Three-index conditions on a few orbitals: singlet stannylene (SnH₂) with H1–Sn–H2 at 180°, (6e, 6o)

The model geometry, chosen for the singlet, is C2v, with these bond lengths in Å: each Sn–H 1.78. Angle: H1–Sn–H2 90°. From there the angle H1–Sn–H2 is set to 180°. H is the Coulomb Hamiltonian of 6 electrons in the 6 natural orbitals of a ¹A₁ CASSCF/def2-TZVP (core potential on Sn) solution, with 9 inner orbitals (4 a₁, 1 a₂, 2 b₁, 2 b₂) kept full. This finite model is defined by its integrals in double precision, and its lower bounds say nothing about the continuum.

Orbitals (C2v labels; main atomic weights):
1 (a₁): σ(Sn–H); Sn 5s 63%, H 1s 35%
2 (b₂): σ(Sn–H); H 1s 55%, Sn 5p 43%
3 (a₁): on Sn; Sn 5p 74%, Sn 5s 12%
4 (b₁): Sn 5pπ
5 (a₁): σ*(Sn–H); H 1s 52%, Sn 5s 24%
6 (b₂): σ*(Sn–H); Sn 5p 52%, H 1s 44%

The determinant Φ with occupations |222000⟩ lies at −214.3272 hartree. E is H's lowest singlet eigenvalue, in millihartree (mEh) from there, and −E will be called the correlation energy. On which orbitals must T1 and T2′ be imposed to mend the DQG lower bound?

Energy bounds are rounded outwards (lower ones down, upper ones up). The gaps and percentages that follow come from the printed numbers.

⟨H⟩ is linear in the one- and two-electron density matrices (the moments), so its minimum under conditions that every state obeys is a lower bound, here certified in interval arithmetic. The minimizing moments are called the optimum. With annihilators a, occupations n = a†a and their total N, ⟨B†B⟩ ≥ 0 for any linear combination B of monomials aa (D), a†a† (Q) or a†a (G). For aaa (T1) or a†aa (T2), the three-electron terms cancel in ⟨B†B + BB†⟩ ≥ 0. T2′ is ⟨B†B + CC†⟩ ≥ 0, where C is of type a†aa and B adds single annihilators to it. The moments are spin-invariant, and obey the sum rules ⟨X(N − 6)⟩ = ⟨XS_z⟩ = 0 for X = 1 or a†a.

Full CI (56 ¹A₁ functions) gives a state Ψ with the leading weights |222000⟩ 0.641, |220200⟩ 0.287, |202020⟩ 0.013, |121020⟩ 0.010, |211011⟩ 0.0087, |112011⟩ 0.0082 and occupations 1.962, 1.929, 1.359, 0.610, 0.110, 0.030. Ψ proves E ≤ −79.1636 and is numerically exact, so a lower bound's gap to that is its own slack. DQG gives E ≥ −85.88 in 0.08 s, a gap of 6.7164 mEh, or 8.5% of the correlation energy.

Restricted to k orbitals, T1 and T2′ are matrices with one row for each operator, or k(2k² − k + 1) spin-adapted rows. The DQG optimum, with (uncertified) occupations 1.946, 1.927, 1.355, 0.588, 0.150, 0.035, violates them by over 10⁻⁵ on 5 of the 15 pairs, 19 of the 20 triples and 15 of the 15 quadruples of orbitals. An eigenvalue is the least value of a condition's mean square over B with coefficients of norm 1. Each line below adds the conditions on one of the most violated sets to DQG, or on all sets of a size at once, as separate matrices.
orbitals | rows | lowest eigenvalue | E ≥ | DQG gap closed
{3,5} | 14 | −0.0063 | −85.86 | 0.3%
{4,6} | 14 | −0.0058 | −85.86 | 0.3%
{1,3,5} | 48 | −0.023 | −84.99 | 13%
{3,4,5} | 48 | −0.017 | −85.54 | 5.1%
{1,2,3} | 48 | −0.010 | −85.45 | 6.4%
{1,3,4,5} | 116 | −0.030 | −82.62 | 49%
{1,2,3,5} | 116 | −0.027 | −83.41 | 37%
{1,3,5,6} | 116 | −0.023 | −83.86 | 30%
{3,4,5,6} | 116 | −0.017 | −84.97 | 14%
all pairs | 210 | – | −85.71 | 2.5%
all triples | 960 | – | −84.06 | 27%
all quadruples | 1740 | – | −80.982 | 73%

Now grow the best of those quadruples, 1 [σ(Sn–H)], 3 [on Sn], 4 [Sn 5pπ] and 5 [σ*(Sn–H)], by adding each time the orbital that exposes the lowest eigenvalue. The DQG optimum violates T1 on the set. For B = a₄↓a₃↑a₁↑ (braces are anticommutators), {B†, B} = n₁↑n₃↑n₄↓ + (1−n₁↑)(1−n₃↑)(1−n₄↓) = 1 − n₁↑ − n₃↑ − n₄↓ + n₁↑n₃↑ + n₁↑n₄↓ + n₃↑n₄↓ has the mean 0.001 in Ψ, but −0.006 in that optimum.
The DQG optimum violates T2′ on the set. Take B₁ = a†₃↓a₅↓a₁↑ and B₂ = a†₃↓a₅↓a₃↑.
rounded mean of | Ψ | DQG
{B₁†, B₁} = n₁↑(1−n₃↓)n₅↓ + (1−n₁↑)n₃↓(1−n₅↓) = n₃↓ − n₁↑n₃↓ + n₁↑n₅↓ − n₃↓n₅↓ | 0.022 | 0.026
{B₂†, B₂} = n₃↑(1−n₃↓)n₅↓ + (1−n₃↑)n₃↓(1−n₅↓) | 0.011 | 0.003
{B₁†, B₂} = [(1−n₃↓)n₅↓ − n₃↓(1−n₅↓)]a†₁↑a₃↑ = −(n₃↓ − n₅↓)a†₁↑a₃↑ | −0.005 | −0.020
In the last column the cross term's size exceeds the Cauchy–Schwarz limit √(0.026×0.003) = 0.009. For B = B₁ + B₂, ⟨B†B + BB†⟩ = 0.026 + 0.003 − 2×0.020 = −0.011, against 0.023 in Ψ. With 116 rows on {1,3,4,5} (0.2 s), E ≥ −82.62: 49% of the DQG gap is closed.

Adding orbital 2 or 6 would expose an eigenvalue of −0.0069 or −0.0052, so 2 [σ(Sn–H)] is next. The previous optimum violates T1 on the enlarged set. For B = a₄↑a₃↑a₂↑, {B†, B} = n₂↑n₃↑n₄↑ + (1−n₂↑)(1−n₃↑)(1−n₄↑) = 1 − n₂↑ − n₃↑ − n₄↑ + n₂↑n₃↑ + n₂↑n₄↑ + n₃↑n₄↑ has the mean 0.0015 in Ψ, but −0.0008 in that optimum.
The previous optimum violates T2′ on the enlarged set. Take B₁ = a†₂↓a₃↑a₁↑, B₂ = a†₁↓a₃↑a₂↑ and B₃ = a†₁↓a₂↑a₁↑.
rounded mean of | Ψ | optimum
{B₁†, B₁} = n₁↑(1−n₂↓)n₃↑ + (1−n₁↑)n₂↓(1−n₃↑) = n₂↓ − n₁↑n₂↓ + n₁↑n₃↑ − n₂↓n₃↑ | 0.0186 | 0.0185
{B₂†, B₂} = (1−n₁↓)n₂↑n₃↑ + n₁↓(1−n₂↑)(1−n₃↑) | 0.0125 | 0.0111
{B₃†, B₃} = n₁↑(1−n₁↓)n₂↑ + (1−n₁↑)n₁↓(1−n₂↑) | 0.0063 | 0.0073
{B₁†, B₂} = −[n₃↑ + (1−n₃↑)]a†₁↑a†₁↓a₂↓a₂↑ = −a†₁↑a†₁↓a₂↓a₂↑ | −0.0111 | −0.0125
{B₁†, B₃} = [n₁↑ + (1−n₁↑)]a†₁↓a†₃↑a₂↓a₂↑ = a†₁↓a†₃↑a₂↓a₂↑ | −0.0090 | −0.0089
{B₂†, B₃} = −[(1−n₁↓)n₂↑ − n₁↓(1−n₂↑)]a†₃↑a₁↑ = (n₁↓ − n₂↑)a†₃↑a₁↑ | 0.0037 | 0.0019
For B = B₁ + B₂ + B₃, the last column gives ⟨B†B + BB†⟩ = 0.0185 + 0.0111 + 0.0073 − 2×0.0125 − 2×0.0089 + 2×0.0019 = −0.0021, against 0.0046 in Ψ. With 230 rows on {1,2,3,4,5} (0.2 s), E ≥ −81.043: 72% of the DQG gap is closed.

Orbital 6 [σ*(Sn–H)] comes last. The previous optimum violates T1 on the enlarged set. Take B₁ = a₅↑a₃↑a₁↑ and B₂ = a₆↑a₂↑a₁↑.
rounded mean of | Ψ | optimum
{B₁†, B₁} = n₁↑n₃↑n₅↑ + (1−n₁↑)(1−n₃↑)(1−n₅↑) = 1 − n₁↑ − n₃↑ − n₅↑ + n₁↑n₃↑ + n₁↑n₅↑ + n₃↑n₅↑ | 0.01852 | 0.01538
{B₂†, B₂} = n₁↑n₂↑n₆↑ + (1−n₁↑)(1−n₂↑)(1−n₆↑) | 0.00280 | 0.00202
{B₁†, B₂} = [n₁↑ + (1−n₁↑)]a†₃↑a†₅↑a₆↑a₂↑ = a†₃↑a†₅↑a₆↑a₂↑ | −0.00663 | −0.00606
In the last column the cross term's size exceeds the Cauchy–Schwarz limit √(0.01538×0.00202) = 0.00557. For B = B₁ + 3B₂, ⟨B†B + BB†⟩ = 0.01538 + 9×0.00202 − 6×0.00606 = −0.00280, against 0.00394 in Ψ.
The previous optimum violates T2′ on the enlarged set. Take B₁ = a†₂↓a₆↑a₄↑, B₂ = a†₃↓a₅↑a₄↑, B₃ = a†₁↓a₅↑a₄↑ and B₄ = a†₅↓a₄↑a₃↑.
rounded mean of | Ψ | optimum
{B₁†, B₁} = (1−n₂↓)n₄↑n₆↑ + n₂↓(1−n₄↑)(1−n₆↑) = n₂↓ − n₂↓n₄↑ − n₂↓n₆↑ + n₄↑n₆↑ | 0.6676 | 0.6805
{B₂†, B₂} = (1−n₃↓)n₄↑n₅↑ + n₃↓(1−n₄↑)(1−n₅↑) | 0.6610 | 0.6690
{B₃†, B₃} = (1−n₁↓)n₄↑n₅↑ + n₁↓(1−n₄↑)(1−n₅↑) | 0.6517 | 0.6574
{B₄†, B₄} = n₃↑n₄↑(1−n₅↓) + (1−n₃↑)(1−n₄↑)n₅↓ | 0.0170 | 0.0183
{B₁†, B₂} = −[n₄↑ + (1−n₄↑)]a†₃↓a†₆↑a₅↑a₂↓ = −a†₃↓a†₆↑a₅↑a₂↓ | 0.0098 | 0.0111
{B₁†, B₃} = −[n₄↑ + (1−n₄↑)]a†₁↓a†₆↑a₅↑a₂↓ = −a†₁↓a†₆↑a₅↑a₂↓ | 0.0094 | 0.0095
{B₁†, B₄} = [n₄↑ + (1−n₄↑)]a†₅↓a†₆↑a₃↑a₂↓ = a†₅↓a†₆↑a₃↑a₂↓ | −0.0431 | −0.0481
{B₂†, B₃} = −[n₄↑n₅↑ − (1−n₄↑)(1−n₅↑)]a†₁↓a₃↓ = (1 − n₄↑ − n₅↑)a†₁↓a₃↓ | −0.0021 | −0.0013
{B₂†, B₄} = [n₄↑ + (1−n₄↑)]a†₅↑a†₅↓a₃↓a₃↑ = a†₅↑a†₅↓a₃↓a₃↑ | −0.0712 | −0.0857
{B₃†, B₄} = −[n₄↑ + (1−n₄↑)]a†₅↑a†₅↓a₃↑a₁↓ = −a†₅↑a†₅↓a₃↑a₁↓ | −0.0582 | −0.0626
For B = B₁ + 2B₂ + B₃ + 14B₄, the last column gives ⟨B†B + BB†⟩ = 0.6805 + 4×0.6690 + 0.6574 + 196×0.0183 + 4×0.0111 + 2×0.0095 − 28×0.0481 − 4×0.0013 − 56×0.0857 − 28×0.0626 = −0.2399, against 0.5213 in Ψ. With 402 rows on {1,2,3,4,5,6} (0.5 s), E ≥ −79.2719: 98% of the DQG gap is closed, and 0.1083 mEh (0.14% of the correlation energy) is left.

Leaving one orbital out loses part of the full gain, from DQG to T1 and T2′ on all orbitals:
orbital | occupation in Ψ | E ≥ | share of the full gain lost
1 [σ(Sn–H)] | 1.962 | −82.75 | 53%
2 [σ(Sn–H)] | 1.929 | −81.57 | 35%
3 [on Sn] | 1.359 | −83.98 | 71%
4 [Sn 5pπ] | 0.610 | −79.968 | 11%
5 [σ*(Sn–H)] | 0.110 | −84.13 | 74%
6 [σ*(Sn–H)] | 0.030 | −81.043 | 27%

So 5 of the 6 orbitals, with 57% of the rows, bring 73% of what all 6 gain.